The bottom of a frustrated band on an infinite decorated chain of three sites per cell

The operator cᵢ† puts a particle on site i. H is the sum of h over all shifts of the site numbers by multiples of 3. Enclose the lowest one-particle energy E₀ for
  (a) h = (2c₁†c₂ − c₁†c₅ + 2c₂†c₃ − c₃†c₄ − c₃†c₅ + h.c.) + c₁†c₁ + c₂†c₂ + c₃†c₃
  (b) h = (2c₁†c₂ + 2c₁†c₅ + 2c₂†c₃ − c₃†c₄ − c₃†c₅ + h.c.) + c₃†c₃
  (c) h = (−c₁†c₂ − c₁†c₅ + c₂†c₃ − c₃†c₄ + c₃†c₅ + h.c.) + 2c₂†c₂
  (d) h = (−c₁†c₂ + c₁†c₅ + c₂†c₃ − c₃†c₄ + c₃†c₅ + h.c.) + c₁†c₁ + c₂†c₂ + c₃†c₃

Bounds are rounded outwards (lower ones down, upper ones up). Percentages come from the rounded numbers as printed.

(a) For amplitudes that gain a phase z = exp(ik) per cell, H becomes
  [1, 2 − z, −z⁻¹]
  [2 − z⁻¹, 1, 2 − z⁻¹]
  [−z, 2 − z, 1]
Making every hopping negative can only lower E₀, as replacing ψ by |ψ| shows. The least ratio Hψ/ψ of any positive ψ is then a lower bound (Barta). With all hoppings negative and z = 1, (4, 5, 4) goes to (−15, −19, −15), so E₀ ≥ −19/5 = −3.8.

With the true signs, and x = cos k in [−1, 1], the leading minors of H + 2.8 are
  3.8
  4x + 9.44 ≥ 5.44, least at x = −1
  8x² + 20.4x + 13.072 ≥ 0.672, least at x = −1
The last is never negative and the others are positive, so by Sylvester's criterion E₀ ≥ −2.8. But det(H + 2.7) = 8x² + 19.6x + 9.953 is −1.647 at x = −1, so a level lies below −2.7.

Hence −2.8 ≤ E₀ ≤ −2.7, a gap of 2.7% of the upper bound's depth below the spectrum's mean (at 1). Numerically (uncertified) E₀ ≈ −2.7720, so the upper bound has 72% of the slack.

(b) Now H(z) is
  [0, 2 + 2z, −z⁻¹]
  [2 + 2z⁻¹, 0, 2 − z⁻¹]
  [−z, 2 − z, 1]
With all hoppings negative and z = 1, (7, 8, 5) goes to (−37, −43, −26), so E₀ ≥ −43/8 ≥ −5.38.

With the true signs, the leading minors of H + 4.4 are
  4.4
  −8x + 11.36 ≥ 3.36, least at x = 1
  −16x² − 29.6x + 46.944 ≥ 1.344, least at x = 1
So E₀ ≥ −4.4. But det(H + 4.3) = −16x² − 29.2x + 41.797 is −3.403 at x = 1, so a level lies below −4.3.

Hence −4.4 ≤ E₀ ≤ −4.3, a gap of 2.2% of the upper bound's depth below the spectrum's mean (at 1/3). Numerically E₀ ≈ −4.3723, so the upper bound has 72% of the slack.

(c) Now H(z) is
  [0, −1 − z, −z⁻¹]
  [−1 − z⁻¹, 2, 1 + z⁻¹]
  [−z, 1 + z, 0]
With all hoppings negative and z = 1, (7, 6, 7) goes to (−19, −16, −19), so E₀ ≥ −19/7 ≥ −2.72.

With the true signs, the leading minors of H + 1.8 are
  1.8
  −2x + 4.84 ≥ 2.84, least at x = 1
  4x² − 3.2x + 1.312 ≥ 0.672, least at x = 0.4
So E₀ ≥ −1.8. But det(H + 1.7) = 4x² − 2.8x + 0.193 is −0.287 at x = 0.4, so a level lies below −1.7.

Hence −1.8 ≤ E₀ ≤ −1.7, a gap of 4.2% of the upper bound's depth below the spectrum's mean (at 2/3). Numerically E₀ ≈ −1.7321, so the lower bound has 68% of the slack.

(d) Now H(z) is
  [1, −1 + z, −z⁻¹]
  [−1 + z⁻¹, 1, 1 + z⁻¹]
  [−z, 1 + z, 1]
With all hoppings negative and z = 1, (5, 6, 5) goes to (−12, −14, −12), so E₀ ≥ −12/5 = −2.4.

With the true signs, the leading minors of H + 1.3 are
  2.3
  2x + 3.29 ≥ 1.29, least at x = −1
  −4x² + 4.667 ≥ 0.667, least at x = −1
So E₀ ≥ −1.3. But det(H + 1.2) = −4x² + 3.648 is −0.352 at x = −1, so a level lies below −1.2.

Hence −1.3 ≤ E₀ ≤ −1.2, a gap of 4.5% of the upper bound's depth below the spectrum's mean (at 1). Numerically E₀ ≈ −1.2361, so the lower bound has 64% of the slack.